Ground-state conditions that use the Hamiltonian: 8 electrons in 7 orbitals of aminoacetonitrile with its C2–C3 bond stretched to 2.30 Å

Aminoacetonitrile (C₂H₄N₂, SMILES NCC#N, with its heavy atoms numbered from the left), with its C2–C3 bond stretched from 1.45 to 2.30 Å. Its heavy atoms lie in the xy plane. Bond lengths in Å: C3–N4 1.14. We keep 8 electrons in 7 localized RHF/6-31G orbitals, and freeze the other 22. Filled in the mean field: 1 = σ(C2–C3), 2 = sp(N4), 3 = π(C3–N4), 4 = πz(C3–N4). Empty: 5 = π*(C3–N4), 6 = πz*(C3–N4), 7 = σ*(C2–C3).

H = Σ h_pq E_pq + ½ Σ (pq|rs)(E_pq E_rs − δ_qr E_ps), where E_pq = a_p†a_q + b_p†b_q, and a and b annihilate up and down electrons. Our bounds are for this finite model, defined by these rounded integrals, with h_pq = h_qp, (pq|rs) = (qp|rs) = (rs|pq) and all others zero. Repulsion integrals under 4 were replaced by their mean field. All energies are in millihartree.
h11 = −2909, h22 = −3648, h33 = −3492, h44 = −3493, h55 = −3190, h66 = −3189, h77 = −1907, h12 = 84, h13 = 4, h17 = 502, h23 = 1, h27 = 109, h35 = 235, h46 = 235, h57 = 5
(11|11) = 540, (11|22) = 238, (11|33) = 354, (11|44) = 354, (11|55) = 403, (11|66) = 404, (11|77) = 417, (22|22) = 758, (22|33) = 485, (22|44) = 486, (22|55) = 493, (22|66) = 492, (22|77) = 181, (33|33) = 518, (33|44) = 477, (33|55) = 523, (33|66) = 485, (33|77) = 246, (44|44) = 519, (44|55) = 485, (44|66) = 523, (44|77) = 246, (55|55) = 556, (55|66) = 512, (55|77) = 274, (66|66) = 556, (66|77) = 275, (77|77) = 525
(13|13) = 25, (14|14) = 24, (15|15) = 44, (16|16) = 44, (17|17) = 110, (23|23) = 44, (24|24) = 44, (25|25) = 55, (26|26) = 54, (27|27) = 5, (34|34) = 21, (35|35) = 158, (36|36) = 15, (37|37) = 7, (45|45) = 15, (46|46) = 158, (47|47) = 6, (56|56) = 22, (57|57) = 13, (67|67) = 13
(11|17) = −85, (11|27) = 10, (11|35) = 108, (11|46) = 108, (22|12) = −11, (22|17) = −47, (22|27) = −45, (22|35) = −173, (22|46) = −173, (33|12) = −12, (33|17) = −87, (33|27) = −19, (33|35) = −43, (33|46) = −38, (44|12) = −12, (44|17) = −87, (44|27) = −19, (44|35) = −38, (44|46) = −43, (55|12) = −13, (55|17) = −105, (55|27) = −18, (55|35) = −20, (55|46) = −19, (66|12) = −13, (66|17) = −105, (66|27) = −18, (66|35) = −19, (66|46) = −19, (77|12) = 9, (77|17) = 58, (77|27) = 22, (77|35) = 61, (77|46) = 61
(12|17) = 8, (13|15) = 32, (13|25) = −5, (13|37) = −12, (13|57) = −17, (14|16) = 32, (14|26) = −5, (14|47) = −12, (14|67) = −17, (15|25) = −13, (15|37) = −15, (15|57) = −23, (16|26) = −13, (16|47) = −15, (16|67) = −23, (17|27) = 9, (17|35) = −37, (17|46) = −37, (23|25) = −46, (24|26) = −46, (25|37) = 4, (26|47) = 4, (27|35) = 16, (27|46) = 16, (34|56) = 19, (35|46) = 127, (36|45) = 15, (37|57) = 8, (47|67) = 8

We want to raise a lower bound on the energy E of the lowest singlet by using that it is an eigenstate, and not just any state. The variational 2-RDM (two-electron reduced density matrix) lower bound, or bootstrap, is a semidefinite program. Its unknowns are the one- and two-body moments (expectation values), and it minimizes ⟨H⟩ under conditions that the true state meets. The moments that it finds, the minimizer, need not be those of any state. They can be taken real, and averaged over spin rotations and the changes of orbitals' signs that leave H unchanged. They obey the sum rules ⟨N⟩ = 8, ⟨E_pq N⟩ = 8⟨E_pq⟩ and ⟨S²⟩ = 0, with ⟨b_p†a_q S₊⟩ = 0 since S₊ = Σ a_p†b_p annihilates a singlet. The usual conditions are ⟨O†O⟩ ≥ 0 for every O that removes two electrons (the P condition), adds two (Q) or moves one (G), and each splits into a singlet and a triplet block by the spin of O. We first tried the removal, attachment and spin-flip conditions below on top of P, Q and G, with thresholds just under the exact ones, but together they closed only 3% of the gap. So, to give them more to do, we start with P and Q alone. At each step we try further conditions, going on to larger ones, up to a limit, if none gains much. We shortlist them by their results, and from that list keep the cheapest that gains at least three quarters as much as the best.

For orbital 1, say, α1 = a1†a1, β1 = b1†b1, α1′ = 1 − α1, n1 = E11, m1 = 2 − n1, S1 is its spin, and z1, s1 and d1 project on zero, single and double occupation. A configuration lists the number of electrons in each orbital. The upper bound comes from a trial state, here the lowest singlet eigenvector, at −15600.304. Its main configurations, with their weights rounded down, are 2222000 90.2%, 2211110 2.2%, 2220020 1.7%, 2202200 1.7%, 0222002 1.4%, 1221011 0.45%. Numbers are computed in floating point unless they are called proved. Proved bounds are rounded outwards. Unproved energies and gains can be off by 1 in their last digit, as we round them so that they add up. Working uses the printed numbers, an expectation value given without working uses the unrounded moments, and a 0 may be a small number rounded.

If O takes the state into sectors whose energies are all at least E + Δ, then ⟨O†[H, O]⟩ ≥ Δ⟨O†O⟩. With O a combination of single annihilators (removal) or creators (attachment), this is a matrix condition on the two-body moments, as in the extended Koopmans theorem. For spin flips, O is a combination of the a_p†b_q, and we add the same inequality for O†, which cancels the three-body terms.

We need proved thresholds Δ. The trial state proves E ≤ −15600.304, and P, Q and G prove these bounds on the neighbouring sectors, all rounded outwards.
Removing an electron gives a doublet, at least −15200.006. So removal energies are at least −15200.006 − (−15600.304) ≥ 400.
Adding an electron gives a doublet, at least −15461.897. So attachment energies are at least −15461.897 − (−15600.304) ≥ 138.
Flipping a spin gives a triplet, at least −15510.585. So spin-flip energies are at least −15510.585 − (−15600.304) ≥ 89.

Step 1. P and Q give −16064.829, which leaves a gap of 464.525. We show a few of the moments, rounded, in units of 10⁻³. We mostly pick ones that differ a lot from the trial state's, or that a test below depends on.
moment | meaning | trial state | minimizer
m2 | holes in sp(N4) | 9 | 513
n7 | electrons in σ*(C2–C3) | 50 | 636
m1n7 | holes in σ(C2–C3) times electrons in σ*(C2–C3) | 81 | 294
m4n7 | holes in πz(C3–N4) times electrons in σ*(C2–C3) | 9 | 621
n5n7 | electrons in π*(C3–N4) times electrons in σ*(C2–C3) | 9 | 667
E53E64 | electrons from π(C3–N4) to π*(C3–N4) and from πz(C3–N4) to πz*(C3–N4) | −286 | −1699
E62E24 | electrons from sp(N4) to πz*(C3–N4) and from πz(C3–N4) to sp(N4) | 0 | −157
Against the trial state, the minimizer changes the terms of H that move no electrons by +503.91. Among the others, it saves most on moving two electrons from π(C3–N4) and πz(C3–N4) to π*(C3–N4) and πz*(C3–N4) (−330.77), then an electron from πz(C3–N4) to πz*(C3–N4) (−164.35), then an electron from π(C3–N4) to π*(C3–N4) (−160.05).
With K = n5 + n6 + n7 electrons excited, ⟨K(K − 1)⟩/⟨K⟩ would be 1 for double excitations alone. It is 1.14 in the trial state and 3.79 in the minimizer, whose excitations come in larger bunches.

The largest Δ at which each condition holds in the trial state is 484 for removal, 169 for attachment and 238 for spin flips, and in the minimizer 220, 224 and 36. That leaves out the eigenvectors of the right-hand side's matrix with eigenvalues under 0.0001.

At each step we search separately for broken removal, attachment and spin-flip inequalities, and reserve up to two numbered tests for them in this step, and up to one in each later step, even if other kinds of test promise more. To find the other numbered tests, we scan thousands of simple inequalities at the minimizer, and pick a few that it breaks, favouring short ones with a large estimated gain. For contrast, we sometimes add one that it meets.

(1) This tests the energy of flipping a spin in sp(N4), with O = a2†b2. We write out the commutator's largest terms, with the moments as plain numbers, and add the others last.
⟨[O†, [H, O]]⟩ = ⟨−(184/3) E64m2 − (184/3) E53m2 + (368/3) E62E24 + (368/3) E52E23 − 16 E72E64 − 16 E72E53 + (352/3) S2·S3 + …⟩ = −(184/3)(−0.3849) − (184/3)(−0.3705) + (368/3)(−0.1571) + (368/3)(−0.1462) − 16(−0.8673) − 16(−0.8565) + (352/3)(−0.0363) + (−10.42) ≈ 22.03
⟨O†O + OO†⟩ = ⟨m2 − 2 z2⟩ = 0.4934
With Δ = 89, ⟨[O†, [H, O]]⟩ − Δ⟨O†O + OO†⟩ = 22.03 − 89(0.4934) ≈ −21.88, which is impossible. The trial state gives 1.72.

(2) This tests the energy of removing an electron from σ(C2–C3) and σ*(C2–C3), with O = b1 + 2 b7.
⟨O†[H, O]⟩ = ⟨528 − 709 n7 − 441.5 n5n7 − 443.5 n6n7 + 891.5 m1n7 + 405 m4n7 + 404 m3n7 + …⟩ = 528 − 709(0.6358) − 441.5(0.6666) − 443.5(0.6455) + 891.5(0.2943) + 405(0.621) + 404(0.6143) + 311.4 ≈ 570.09
⟨O†O⟩ = ⟨1 − ½ m1 + 2 n7 + 2 E71⟩ = 2.3739
With Δ = 400, ⟨O†[H, O]⟩ − Δ⟨O†O⟩ = 570.09 − 400(2.3739) = −379.47, which is impossible. The trial state gives 126.91. Mixing in 379.47/506.38 ≈ 75% of the trial state would repair it, so alone it can close at most that much of the gap.

(3) An odd number of electrons in σ(C2–C3) and πz(C3–N4) leaves a net spin. With Y = m1 + m4 − 2 n7 + 1 and T = S1 − S4, Y + 2Tz is odd, so its square is at least 1, and averaging over rotations gives 3Y² + 4T² ≥ 3.
⟨Y²⟩ = ⟨1 + 3 m1 + 3 m4 + 2 z1 + 2 z4 + 8 d7 + 2 m1m4 − 4 m1n7 − 4 m4n7⟩ = 1000 + 3(165) + 3(350) + 2(34) + 2(169) + 8(19) + 2(113) − 4(294) − 4(621) = −331
⟨T²⟩ = ⟨¾ s1 + ¾ s4 − 2 S1·S4⟩ = ¾(96) + ¾(12) − 2(−21) = 123
⟨3Y² + 4T² − 3⟩ = 3(−331) + 4(123) − 3000 = −3501, which is impossible. The trial state gives 845. So alone it can close at most 3501/4346 ≈ 81% of the gap.

Erdahl's T1 condition is ⟨O†O + OO†⟩ ≥ 0 for any sum O of products of three annihilators. The three-body terms cancel. T2 is like T1, but for products of a creator followed by two annihilators. Braces limit O to some orbitals. Three sets in braces give the orbitals for each of O's three factors. Doublet or quartet limits O to that spin.
A condition's cost is its number of Lagrange multipliers: one for an equation or inequality, and r(r + 1)/2 for each spin block with r rows, which makes 3724 for P, Q and G. Its least eigenvalue is that of its matrix at the current minimizer, in the moments' units, with a row for each distinct product of operators. Its gain is the rise in the bound when we add it and solve again.
To search for good orbitals for a type of condition, we estimate the gains of many choices, solve with up to three of the most promising, and list the best. Other candidates may just take the orbitals of a numbered test. In all we solve with 15 conditions, and list 11.
condition | cost | least eigenvalue | gain
(1) alone | 1 | – | 11.893
(3) alone | 1 | – | 9.424
(2) alone | 1 | – | 45.944
removal energies ≥ 400 | 28 | – | 60.216
attachment energies ≥ 138 | 28 | – | 0.000
quartet T1 on {2,3,4,5,6} | 55 | −241 | 82.793
quartet T2 on {4,6}†{3,5,6}{4,5,6} | 78 | −358 | 30.078
(3) for every choice of orbitals | 105 | – | 20.260
triplet G | 1225 | −110 | 29.346
singlet G | 1225 | −1277 | 438.813
spin-flip energies ≥ 89 | 1225 | – | 42.798
We keep singlet G, and the gap falls to 25.712.

Step 2.
moment | meaning | trial state | minimizer
z1 | σ(C2–C3) empty | 18 | 36
m1n5 | holes in σ(C2–C3) times electrons in π*(C3–N4) | 13 | 128
m1n6 | holes in σ(C2–C3) times electrons in πz*(C3–N4) | 13 | 128
S4·S5 | spin correlation of πz(C3–N4) and π*(C3–N4) | 5 | 15
E71² | a pair from σ(C2–C3) to σ*(C2–C3) | −250 | −337
⟨K(K − 1)⟩/⟨K⟩ is 3.30, against 1.14 in the trial state.

(4) This tests the amplitude for moving two electrons from σ(C2–C3) and π(C3–N4) to π*(C3–N4) and σ*(C2–C3) with the T2 operators u = b1†a1a7, v = b5†a1a3 and w = b6†a1a4, writing (u,v) for ⟨u†v + vu†⟩.
(u,u) = ⟨α1β1′α7 + α1′β1α7′⟩ = ⟨½ m1 − z1 + ⅔ S1·S7⟩ = ½(78) − 36 + ⅔(−8) ≈ −2.3, which is already impossible
(v,v) = ⟨α1α3β5′ + α1′α3′β5⟩ = ⟨1 − ½ m1 − ½ m3 − ½ n5 + ¼ m1m3 + ¼ m1n5 + ¼ m3n5 + ⅓ S1·S3 + ⅓ S1·S5 + ⅓ S3·S5⟩ = 1000 − ½(78) − ½(82) − ½(87) + ¼(114) + ¼(128) + ¼(143) + ⅓(−2) + ⅓(3) + ⅓(−15) ≈ 968
(w,w) = ⟨α1α4β6′ + α1′α4′β6⟩ = ⟨1 − ½ m1 − ½ m4 − ½ n6 + ¼ m1m4 + ¼ m1n6 + ¼ m4n6 + ⅓ S1·S4 + ⅓ S1·S6 + ⅓ S4·S6⟩ = 1000 − ½(78) − ½(82) − ½(88) + ¼(114) + ¼(128) + ¼(143) + ⅓(−2) + ⅓(3) + ⅓(−15) ≈ 968
(u,v) = ⟨−a7†b5†b1a3⟩ = ⟨−⅓ E51E73 − ⅙ E71E53⟩ = −⅓(276) − ⅙(62) ≈ −102
(u,w) = ⟨−a7†b6†b1a4⟩ = ⟨−⅓ E61E74 − ⅙ E71E64⟩ = −⅓(276) − ⅙(61) ≈ −102
(v,w) = ⟨−a3†b6†b5a4⟩ = ⟨−⅓ E34E65 − ⅙ E64E35⟩ = −⅓(−80) − ⅙(100) = 10
For O = 11u + v + w, (O,O) = 121(−2.3) + 968 + 968 + 22(−102) + 22(−102) + 2(10) ≈ −2810, which is impossible. The trial state gives 1037.

(5) The spin of πz(C3–N4) can couple to π*(C3–N4) only while that holds one electron, and S4·S5 is −¾ in a singlet and ¼ in a triplet. So S4·S5 ≤ ¼ s5.
⟨¼ s5 − S4·S5⟩ = ¼(16) − 15 = −11, which is impossible. The trial state gives 2.1. So alone it can close at most 11/13.1 ≈ 84% of the gap.

The stability condition is ⟨[O†, [H, O]]⟩ ≥ 0 for every combination O of the E_pq, which keeps N and S and so can't lower the energy.
We solve with 15 conditions, and list 12.
condition | cost | least eigenvalue | gain
(5) alone | 1 | – | 0.863
(4) with any coefficients | 6 | −23 | 6.837
attachment energies ≥ 138 | 28 | – | 0.000
removal energies ≥ 400 | 28 | – | 0.000
(5) for every choice of orbitals | 42 | – | 1.744
quartet T1 on {2,3,4,5,6} | 55 | −1.7 | 0.611
quartet T1 on {1,4,5,6,7} | 55 | −11 | 1.429
quartet T2 on {1,6}†{1,6,7}{4,6,7} | 78 | −17 | 4.596
T2 on {1,5,6}†{1}{3,4,7} | 216 | −23 | 6.837
stability condition | 1225 | – | 0.000
spin-flip energies ≥ 89 | 1225 | – | 0.674
triplet G | 1225 | −79 | 12.872
The last addition has cut the gain of removal energies ≥ 400 from 60.216 to 0.000. We keep triplet G, and the gap falls to 12.840.

Step 3. The unit is now 10⁻⁴.
moment | meaning | trial state | minimizer
z1 | σ(C2–C3) empty | 179 | 267
m1n6 | holes in σ(C2–C3) times electrons in πz*(C3–N4) | 127 | 522
n5n7 | electrons in π*(C3–N4) times electrons in σ*(C2–C3) | 94 | 466
E41E76 | electrons from σ(C2–C3) to πz(C3–N4) and from πz*(C3–N4) to σ*(C2–C3) | 424 | 546
E53E64 | electrons from π(C3–N4) to π*(C3–N4) and from πz(C3–N4) to πz*(C3–N4) | −2863 | −3346
⟨K(K − 1)⟩/⟨K⟩ is 1.91, against 1.14 in the trial state.

(6) Let T = S1 + S2 + S7, the spin of σ(C2–C3), sp(N4) and σ*(C2–C3), and X = s7 − s1 − s2. If just 7 is singly occupied, X = 1 and a spin is left over, so T² ≥ ¾. Otherwise X ≤ 0. So T² ≥ ¾X.
⟨T² − ¾X⟩ = ⟨(3/2) s1 + (3/2) s2 + 2 S1·S2 + 2 S1·S7 + 2 S2·S7⟩ = (3/2)(98) + (3/2)(20) + 2(−8) + 2(−52) + 2(−14) = 29, so it holds. The trial state gives 159.

(7) This tests the amplitude for moving two electrons from σ(C2–C3) and π*(C3–N4) to π(C3–N4) and σ*(C2–C3) with the T2 operators u = b1†a1a7, v = b2†a2a7, w = b3†a1a5 and x = b4†a1a6.
(u,u) = ⟨α1β1′α7 + α1′β1α7′⟩ = ⟨½ m1 − z1 + ⅔ S1·S7⟩ = 14
(v,v) = ⟨α2β2′α7 + α2′β2α7′⟩ = ⟨½ m2 − z2 + ⅔ S2·S7⟩ = 1
(w,w) = ⟨α1β3′α5 + α1′β3α5′⟩ = ⟨½ m1 − ¼ m1m3 − ¼ m1n5 + ¼ m3n5 + ⅓ S1·S3 + ⅓ S1·S5 + ⅓ S3·S5⟩ = 357
(x,x) = ⟨α1β4′α6 + α1′β4α6′⟩ = ⟨½ m1 − ¼ m1m4 − ¼ m1n6 + ¼ m4n6 + ⅓ S1·S4 + ⅓ S1·S6 + ⅓ S4·S6⟩ = 356
(u,v) = ⟨−a1†b2†b1a2⟩ = ⟨⅔ S1·S2⟩ = −5
(u,w) = ⟨−a7†b3†b1a5⟩ = ⟨−⅓ E31E75 − ⅙ E71E35⟩ = −134
(u,x) = ⟨−a7†b4†b1a6⟩ = ⟨−⅓ E41E76 − ⅙ E71E46⟩ = −134
(v,w) = 0
(v,x) = 0
(w,x) = ⟨−a6†b3†b4a5⟩ = ⟨−⅓ E34E65 − ⅙ E64E35⟩ = 103
For O = 4u + v + w + x, (O,O) = 16(14) + 1 + 357 + 356 + 8(−5) + 8(−134) + 8(−134) + 2(0) + 2(0) + 2(103) = −1040, which is impossible. The trial state gives 240. So alone it can close at most 1040/1280 ≈ 81% of the gap.

T2′ extends T2 by letting each of its two squares add its own single annihilators, on any of the same orbitals, to O. We can ask that a few orbitals have a positive reduced density matrix, with only the electron numbers and spins that the other orbitals can complete. Its higher moments are new unknowns, shared with any other condition on those orbitals. A density matrix has a row for each allowed state. Higher moments are chosen to make the least eigenvalue as large as possible, even where kept conditions share them.
We solve with 31 conditions, and list 12. From a long list like this one we also drop some at random, but never the best of all.
condition | cost | least eigenvalue | gain
(6) alone | 1 | – | 0.000
(7) alone | 1 | – | 1.593
(7) with any coefficients | 10 | −56 | 1.717
attachment energies ≥ 138 | 28 | – | 0.000
removal energies ≥ 400 | 28 | – | 0.000
T1 on {1,4,6,7} | 220 | −65 | 1.447
T2′ on {1,3,7}†{1}{2,3,5,7} | 673 | −69 | 0.769
T1 on {1,6,7}{2,4,7}{1,2,4,6} | 721 | −72 | 2.337
T1 on {1,2,4,6,7} | 875 | −90 | 2.837
spin-flip energies ≥ 89 | 1225 | – | 0.000
quartet T2 on {1,2,4,6,7} | 1275 | −78 | 2.609
density matrices of {1,3,5,7} and {1,4,6,7} | 1804 | −2.4 | 5.161
We keep the density matrices of {1,3,5,7} and {1,4,6,7}, and the gap falls to 7.679.

Step 4.
moment | meaning | trial state | minimizer
z2 | sp(N4) empty | 31 | 72
m1m2 | holes in σ(C2–C3) times holes in sp(N4) | 18 | 164
m2n6 | holes in sp(N4) times electrons in πz*(C3–N4) | 76 | 243
E72n7 | an electron from sp(N4) to σ*(C2–C3), times electrons in σ*(C2–C3) | −21 | −76
E53E64 | electrons from π(C3–N4) to π*(C3–N4) and from πz(C3–N4) to πz*(C3–N4) | −2863 | −3115
Against the trial state, the minimizer changes the terms of H that move no electrons by +12.85. Among the others, it saves most on moving two electrons from π(C3–N4) and πz(C3–N4) to π*(C3–N4) and πz*(C3–N4) (−6.23), then a pair from πz(C3–N4) to πz*(C3–N4) (−2.36), then a pair from π(C3–N4) to π*(C3–N4) (−2.35).
⟨K(K − 1)⟩/⟨K⟩ is 1.41, against 1.14 in the trial state.

(8) This tests the amplitude for moving an electron from sp(N4) to σ*(C2–C3) with the T2 operators u = b2†a2a7, v = b2†a1a2 and w = b7†a2a7.
(u,u) = ⟨α2β2′α7 + α2′β2α7′⟩ = ⟨½ m2 − z2 + ⅔ S2·S7⟩ = ½(171) − 72 + ⅔(−24) = −2.5, which is already impossible
(v,v) = ⟨α1α2β2′ + α1′α2′β2⟩ = ⟨½ m2 − z2 + ⅔ S1·S2⟩ = ½(171) − 72 + ⅔(−12) = 5.5
(w,w) = ⟨α2α7β7′ + α2′α7′β7⟩ = ⟨½ n7 − d7 + ⅔ S2·S7⟩ = ½(589) − 191 + ⅔(−24) = 87.5
(u,v) = ⟨a7†a1α2′ − a7†a1β2′⟩ = ⟨−⅙ E71m2 + ⅓ E72E21⟩ = −⅙(−12) + ⅓(33) = 13
(u,w) = ⟨b7†b2α2′ − b7†b2α7⟩ = ⟨−½ E72n7 + ½ E72m2⟩ = −½(−76) + ½(−13) = 31.5
(v,w) = ⟨a7†b2†b7a1⟩ = ⟨⅙ E21n7 + ⅓ E71E27⟩ = ⅙(−148) + ⅓(112) ≈ 12.7
For O = 4u − 2v − w, (O,O) = 16(−2.5) + 4(5.5) + 87.5 − 16(13) − 8(31.5) + 4(12.7) ≈ −340, which is impossible. The trial state gives 75. So alone it can close at most 340/415 ≈ 82% of the gap.

(9) This tests the amplitude for moving a pair from πz(C3–N4) to πz*(C3–N4) with the T1 operators u = a2a5b5, v = a2a6b6, w = a2a3b3 and x = a2a4b4.
(u,u) = ⟨α2α5β5 + α2′α5′β5′⟩ = ⟨½ m2 + d5 − ½ m2n5⟩ = 223
(v,v) = ⟨α2α6β6 + α2′α6′β6′⟩ = ⟨½ m2 + d6 − ½ m2n6⟩ = 223
(w,w) = ⟨α2α3β3 + α2′α3′β3′⟩ = ⟨1 − ½ m2 − m3 + z3 + ½ m2m3⟩ = 9424
(x,x) = ⟨α2α4β4 + α2′α4′β4′⟩ = ⟨1 − ½ m2 − m4 + z4 + ½ m2m4⟩ = 9423
(u,v) = ⟨a6†b6†b5a5⟩ = ⟨½ E65²⟩ = 61
(u,w) = ⟨a5†b5†b3a3⟩ = ⟨½ E53²⟩ = −1418
(u,x) = ⟨a5†b5†b4a4⟩ = ⟨½ E54²⟩ = −58
(v,w) = ⟨a6†b6†b3a3⟩ = ⟨½ E63²⟩ = −61
(v,x) = ⟨a6†b6†b4a4⟩ = ⟨½ E64²⟩ = −1421
(w,x) = ⟨a4†b4†b3a3⟩ = ⟨½ E43²⟩ = 12
For O = 7u − 7v + w − x, (O,O) = 49(223) + 49(223) + 9424 + 9423 − 98(61) + 14(−1418) − 14(−58) − 14(−61) + 14(−1421) − 2(12) = −3381, which is impossible. The trial state gives 1925.

We solve with 18 conditions, and list 12.
condition | cost | least eigenvalue | gain
(8) alone | 1 | – | 0.155
attachment energies ≥ 138 | 28 | – | 0.000
removal energies ≥ 400 | 28 | – | 0.000
T1 on {2}{3,4,5,6}{3,4,5,6} | 157 | −34 | 0.109
density matrices of {1,2,7}, {2,3,5}, {2,5,7} and {2,6,7} | 420 | −3.5 | 1.287
quartet T1 | 630 | −20 | 0.294
T1 on {1,2,4,6,7} | 875 | −38 | 0.722
spin-flip energies ≥ 89 | 1225 | – | 0.000
quartet T2 on {1,2,3,5,6,7}†{2,4,6,7}{3,4,6,7} | 1830 | −24 | 0.566
T1 on {1,2,3,4,5,6} | 2695 | −46 | 1.847
quartet T2 on {1,2,3,4,5,6} | 4095 | −43 | 2.166
T2 on {2,3,4,5}†{2,5,6}{2,3,4,5,6} | 4236 | −33 | 0.723
We keep T1 on {1,2,3,4,5,6}, and the gap falls to 5.832.

Step 5. The unit is now 10⁻⁵.
moment | meaning | trial state | minimizer
z2 | sp(N4) empty | 308 | 522
m1m2 | holes in σ(C2–C3) times holes in sp(N4) | 179 | 1461
m2n7 | holes in sp(N4) times electrons in σ*(C2–C3) | 332 | 1408
E64² | a pair from πz(C3–N4) to πz*(C3–N4) | −26921 | −28671
E53E64 | electrons from π(C3–N4) to π*(C3–N4) and from πz(C3–N4) to πz*(C3–N4) | −28628 | −30349

(10) The spin of sp(N4) can't pair fully with π(C3–N4) and σ*(C2–C3) at once. They have spin j ≤ 1, and its product with a spin ½ is at least −(j + 1)/2. So S2·(S3 + S7) ≥ −s2.
⟨s2 + S2·S3 + S2·S7⟩ = 265 + (−51) + (−143) = 71, so it holds. The trial state gives 159.

(11) This tests the amplitude for moving a pair from σ(C2–C3) to σ*(C2–C3) with the T2 operators u = b2†a2a7, v = b1†a2a7, w = b2†a1a7 and x = b7†a1a2.
(u,u) = ⟨α2β2′α7 + α2′β2α7′⟩ = ⟨½ m2 − z2 + ⅔ S2·S7⟩ = 37
(v,v) = ⟨β1′α2α7 + β1α2′α7′⟩ = ⟨½ m2 − ¼ m1m2 + ¼ m1n7 − ¼ m2n7 + ⅓ S1·S2 + ⅓ S1·S7 + ⅓ S2·S7⟩ = 1959
(w,w) = ⟨α1β2′α7 + α1′β2α7′⟩ = ⟨½ m1 − ¼ m1m2 − ¼ m1n7 + ¼ m2n7 + ⅓ S1·S2 + ⅓ S1·S7 + ⅓ S2·S7⟩ = 357
(x,x) = ⟨α1α2β7′ + α1′α2′β7⟩ = ⟨1 − ½ m1 − ½ m2 − ½ n7 + ¼ m1m2 + ¼ m1n7 + ¼ m2n7 + ⅓ S1·S2 + ⅓ S1·S7 + ⅓ S2·S7⟩ = 96532
(u,v) = ⟨b2†b1α2′ − b2†b1α7⟩ = ⟨½ m2E21 − ⅓ E21n7 − ⅙ E71E27⟩ = 271
(u,w) = ⟨−a2†a1 + a2†a1β2′ + a2†a1α7⟩ = ⟨−½ E21 + ½ m2E21 + ⅙ E21n7 − ⅙ E71E27⟩ = −167
(u,x) = ⟨a7†b7†b2a1⟩ = ⟨½ E71E72⟩ = −2560
(v,w) = ⟨−a2†b2†b1a1⟩ = ⟨−½ E21²⟩ = −411
(v,x) = ⟨a7†b7†b1a1⟩ = ⟨½ E71²⟩ = −12674
(w,x) = ⟨−a7†b7†b2a2⟩ = ⟨−½ E72²⟩ = 1021
For O = 12u + 6v + 6w + x, (O,O) = 144(37) + 36(1959) + 36(357) + 96532 + 144(271) + 144(−167) + 24(−2560) + 72(−411) + 12(−12674) + 12(1021) = −30656, which is impossible. The trial state gives 21601.

We solve with 14 conditions, and list 12.
condition | cost | least eigenvalue | gain
attachment energies ≥ 138 | 28 | – | 0.000
removal energies ≥ 400 | 28 | – | 0.000
(10) for every choice of orbitals | 105 | – | 0.000
density matrix of {1,2,7} | 105 | −36 | 1.055
T2 on {1,2,7} | 423 | −309 | 0.460
quartet T1 | 630 | −84 | 0.073
density matrix of {1,2,5,7} | 902 | −10 | 1.196
spin-flip energies ≥ 89 | 1225 | – | 0.000
quartet T2 on {1,2,3,4,5,6} | 4095 | −216 | 0.761
quartet T2 on {1,2,3,5,6,7}†{1,3,4,6,7}{2,3,4,6,7} | 4095 | −235 | 1.129
all of T1 | 6958 | −262 | 1.262
quartet T2 on {1,2,3,4,5,7}†{1,3,4,5,6,7}{2,3,4,5,6,7} | 8001 | −272 | 1.463
We keep the density matrix of {1,2,5,7}, and the gap falls to 4.636.

How much does the threshold matter? The least removal energy, from the sectors' lowest eigenvalues, is 441.9. We impose the removal condition with several thresholds, valid or not.
Δ | bound at the start | with our other additions
350 | −16029.866 | −15604.940
400 | −16004.613 | −15604.940
488 | −15921.268 | −15604.764
503 | −15903.586 | −15581.083
583 | over 100 above the trial state | over 100 above the trial state
From Δ = 503 on, a result lies above the trial state's −15600.304. So a threshold that is only guessed can give a false bound.

Our five additions cost 7851. Leaving out each addition in turn would lose 82.805, 0.853, 4.011, 1.621 and 1.196. For comparison, P, Q and G leave 12.840 alone, or 1.062 with all of T2′.

For the conditions that we kept, the Lagrange multipliers write H as a constant plus terms with nonnegative expectation values (a sum-of-squares certificate, too long to print). Rounding them and the trial state, checking in exact arithmetic and rounding the result outwards proves −15604.941 ≤ E ≤ −15600.304.
Evaluating the certificate in the trial state shows where the remaining gap is, rounded so as to add up: 0.006 in P, 0.544 in Q, 2.222 in singlet G, 0.209 in triplet G, 0.517 in the density matrices of {1,3,5,7} and {1,4,6,7}, 0.944 in T1 on {1,2,3,4,5,6} and 0.194 in the density matrix of {1,2,5,7}.